A sum of squares for two coupled anharmonic coordinates

(a) A particle in two dimensions has H = −∇² + V with V = 9x⁴ + 9y⁴ + 2xy² (ħ²/2m = 1). E₀ is its lowest energy. Enclose E₀ between a sum of squares and a Gaussian.
(b) As in (a), with V = 9x⁴ + 9y⁴ + 4xy².
(c) As in (a), with V = 9x⁴ + 9y⁴ + 9xy².

Bounds are rounded outwards (lower ones down, upper ones up). Gaps and percentages come from the rounded numbers as printed.

(a) For any real vector field W, H = ΣAᵢ†Aᵢ + U with Aᵢ = ∂ᵢ + Wᵢ and U = V + div W − |W|². So E₀ ≥ min U.

W = (2x, 2y) has div W = 4 and |W|² = 4x² + 4y², so
  U = 9x⁴ + 9y⁴ + 2xy² − 4x² − 4y² + 4
    = 9(x² − 5/18)² + 9(y² + x/9 − 2/9)² + (8/9)(x + 1/4)² + 101/36
and E₀ ≥ 101/36 > 2.80.

W = (11x/6 + 1/6, 13y/6) has div W = 4 and |W|² = 121x²/36 + 169y²/36 + 11x/18 + 1/36, so
  U = 9x⁴ + 9y⁴ + 2xy² − 121x²/36 − 169y²/36 − 11x/18 + 143/36
    = 9(x² − 65/324)² + 9(y² + x/9 − 89/324)² + (5/36)(x − 2/9)² + y²/4 + 17053/5832
and E₀ ≥ 17053/5832 > 2.92.

Upper bound. Let ψ² be Gaussian with variances (α, β) and mean (x₀, 0), so that its kinetic energy is 1/(4α) + 1/(4β). Here ⟨V⟩ = 9x₀⁴ + 54x₀²α + 27α² + 27β² + 2x₀β. With α = 1/6, β = 1/6 and x₀ = 0, E₀ ≤ (3/2 + 3/2) + (3/4 + 3/4) = 9/2 = 4.5.

So 2.92 ≤ E₀ ≤ 4.50, a gap of 36% of the zero-point energy (4.41). Numerically (uncertified) E₀ ≈ 4.406. On the same scale the lower bounds 2.80 and 2.92 miss it by 36% and 34%, and the upper by 2.1%.

(b) W = (2x, 2y) has div W = 4 and |W|² = 4x² + 4y², so
  U = 9x⁴ + 9y⁴ + 4xy² − 4x² − 4y² + 4
    = 9(x² − y²/18 − 5/18)² + (323/36)(y² + 36x/323 − 5/17)² + (xy + y)² + (287/323)(x + 95/287)² + 698/287
and E₀ ≥ 698/287 > 2.43.

W = (2x + 1/4, 2y) has div W = 4 and |W|² = 4x² + 4y² + x + 1/16, so
  U = 9x⁴ + 9y⁴ + 4xy² − 4x² − 4y² − x + 63/16
    = 9(x² − 5/18)² + 9(y² + 2x/9 − 2/9)² + (5/9)(x − 1/10)² + 2011/720
and E₀ ≥ 2011/720 > 2.79.

W = (y² + 2x, 2y) has div W = 4 and |W|² = y⁴ + 4xy² + 4x² + 4y², so
  U = 9x⁴ + 8y⁴ − 4x² − 4y² + 4
    = 9(x² − 2/9)² + 8(y² − 1/4)² + 55/18
and E₀ ≥ 55/18 > 3.05.

Upper bound. Here ⟨V⟩ = 9x₀⁴ + 54x₀²α + 27α² + 27β² + 4x₀β. With α = 1/6, β = 1/6 and x₀ = 0, E₀ ≤ (3/2 + 3/2) + (3/4 + 3/4) = 9/2 = 4.5.

So 3.05 ≤ E₀ ≤ 4.50, a gap of 33% of the zero-point energy (4.39). Numerically (uncertified) E₀ ≈ 4.389. On the same scale the lower bounds 2.43, 2.79 and 3.05 miss it by 45%, 36% and 31%, and the upper by 2.5%.

(c) W = (3x/2, 3y/2) has div W = 3 and |W|² = 9x²/4 + 9y²/4, so
  U = 9x⁴ + 9y⁴ + 9xy² − 9x²/4 − 9y²/4 + 3
    = 9(x² − y²/6 − 7/24)² + (35/4)(y² + 12x/35 − 33/140)² + 3(xy + y/2)² + (69/35)(x + 33/92)² + y²/4 + 275/184
and E₀ ≥ 275/184 > 1.49.

W = (2x + 1/2, 2y) has div W = 4 and |W|² = 4x² + 4y² + 2x + 1/4, so
  U = 9x⁴ + 9y⁴ + 9xy² − 4x² − 4y² − 2x + 15/4
    = 9(x² − y²/18 − 1/3)² + (323/36)(y² + 144x/323 − 87/323)² + (xy + y/2)² + (70/323)(x + 5/14)² + y²/4 + 29/14
and E₀ ≥ 29/14 > 2.07.

W = (2y² + 7x/3, 5y/3) has div W = 4 and |W|² = 4y⁴ + 28xy²/3 + 49x²/9 + 25y²/9, so
  U = 9x⁴ + 5y⁴ − xy²/3 − 49x²/9 − 25y²/9 + 4
    = 9(x² − 26/81)² + 5(y² − x/30 − 5/18)² + (59/180)(x − 25/177)² + 115285/43011
and E₀ ≥ 115285/43011 > 2.68.

Upper bound. Here ⟨V⟩ = 9x₀⁴ + 54x₀²α + 27α² + 27β² + 9x₀β. With α = 1/6, β = 1/6 and x₀ = 0, E₀ ≤ (3/2 + 3/2) + (3/4 + 3/4) = 9/2 = 4.5.

So 2.68 ≤ E₀ ≤ 4.50, a gap of 41% of the zero-point energy (4.43). Numerically (uncertified) E₀ ≈ 4.292. On the same scale the lower bounds 1.49, 2.07 and 2.68 miss it by 63%, 50% and 36%, and the upper by 4.7%.